Euler–Rayleigh sums for a confined well on the line

(a) A particle on the line is kept in |x| < 1, with ∂ψ/∂n = −2ψ at |x| = 1. It has H = p² − λv, with ħ = 1 and v = 1 − |x|³. Enclose the coupling λ₁ above which it has a negative level. Also bound the next such coupling λ₂ with the same symmetry.
(b) Enclose the coupling λ₁ above which it has a negative level among odd states. The rest is as in (a).

Bounds are rounded outwards (lower ones down, upper ones up). Gaps and percentages come from the rounded numbers as printed.

(a) The lowest state f is even, so work on 0 < x < 1. The wall sets f′(1) = −2f(1). The regular solution of −f″ = λvf is Σ(−λ)ᵏfₖ, with f₀ = 1, and each xⁿ in vfₖ puts xⁿ⁺²/((n + 1)(n + 2)) into fₖ₊₁. With cₖ = fₖ(1) + fₖ′(1)/2, Σ(−λ)ᵏcₖ is entire of order ½ and equals Π(1 − λ/λⱼ). Newton's identities give sₖ = Σλⱼ⁻ᵏ, and sₖ^(−1/k) < λ₁ < sₖ₋₁/sₖ.

Order 1:
  f₁ = x²/2 − x⁵/20
  c₁ = 1 − 7/40 = 33/40
  s₁ = c₁ = 33/40
so λ₁ ≥ 1.212.

Order 2:
  f₂ = x⁴/24 − 11x⁷/840 + x¹⁰/1800
  c₂ = 1/8 − 33/560 + 1/300 = 583/8400
  s₂ = c₁s₁ − 2c₂ = 1089/1600 − 583/4200 = 3641/6720
so λ₁ ≥ 1.3585 and λ₁ ≤ 1.5227.

Order 3:
  f₃ = x⁶/720 − 23x⁹/30240 + 43x¹²/415800 − x¹⁵/378000
  c₃ = 1/180 − 253/60480 + 43/59400 − 17/756000 = 11497/5544000
  s₃ = c₁s₂ − c₂s₁ + 3c₃ = 40051/89600 − 6413/112000 + 11497/1848000 = 46831/118272
so λ₁ ≥ 1.3618 and λ₁ ≤ 1.36836.

So 1.36180 ≤ λ₁ ≤ 1.36836, a gap of 0.48% of λ₁ itself. Numerically (uncertified) λ₁ ≈ 1.361947. On the same scale the lower bounds 1.21200, 1.35850 and 1.36180 miss it by 11%, 0.25% and 0.011%, and the upper bounds 1.52270 and 1.36836 by 12% and 0.47%.

Removing the first term from s₂, which works best, gives λ₂ ≥ (3641/6720 − 1/1.36836²)^(−1/2) ≥ 11.3, against about 20.5 (uncertified).

(b) Writing ψ = xf(|x|) makes f a radial function in 3 dimensions, with ∇²f = f″ + 2f′/x and weight x². Below, x stands for |x|. The wall sets f′(1) = −3f(1). The regular solution of −∇²f = λvf is Σ(−λ)ᵏfₖ, with f₀ = 1, and each xⁿ in vfₖ puts xⁿ⁺²/((n + 2)(n + 3)) into fₖ₊₁. With cₖ = fₖ(1) + fₖ′(1)/3, Σ(−λ)ᵏcₖ is entire of order ½ and equals Π(1 − λ/λⱼ).

Order 1:
  f₁ = x²/6 − x⁵/30
  c₁ = 5/18 − 4/45 = 17/90
  s₁ = c₁ = 17/90
so λ₁ ≥ 5.29.

Order 2:
  f₂ = x⁴/120 − x⁷/280 + x¹⁰/3300
  c₂ = 7/360 − 1/84 + 13/9900 = 409/46200
  s₂ = c₁s₁ − 2c₂ = 289/8100 − 409/23100 = 1121/62370
so λ₁ ≥ 7.45 and λ₁ ≤ 10.51.

Order 3:
  f₃ = x⁶/5040 − x⁹/7560 + 179x¹²/7207200 − x¹⁵/792000
  c₃ = 1/1680 − 1/1890 + 179/1441440 − 1/132000 = 449/2457000
  s₃ = c₁s₂ − c₂s₁ + 3c₃ = 19057/5613300 − 6953/4158000 + 449/819000 = 662887/291891600
so λ₁ ≥ 7.607 and λ₁ ≤ 7.915.

So 7.607 ≤ λ₁ ≤ 7.915, a gap of 4.0% of λ₁ itself. Numerically (uncertified) λ₁ ≈ 7.6269. On the same scale the lower bounds 5.290, 7.450 and 7.607 miss it by 31%, 2.3% and 0.26%, and the upper bounds 10.510 and 7.915 by 38% and 3.8%.

Removing the first term from s₂, which works best, gives λ₂ ≥ (1121/62370 − 1/7.915²)^(−1/2) ≥ 22.2, against about 39.9 (uncertified).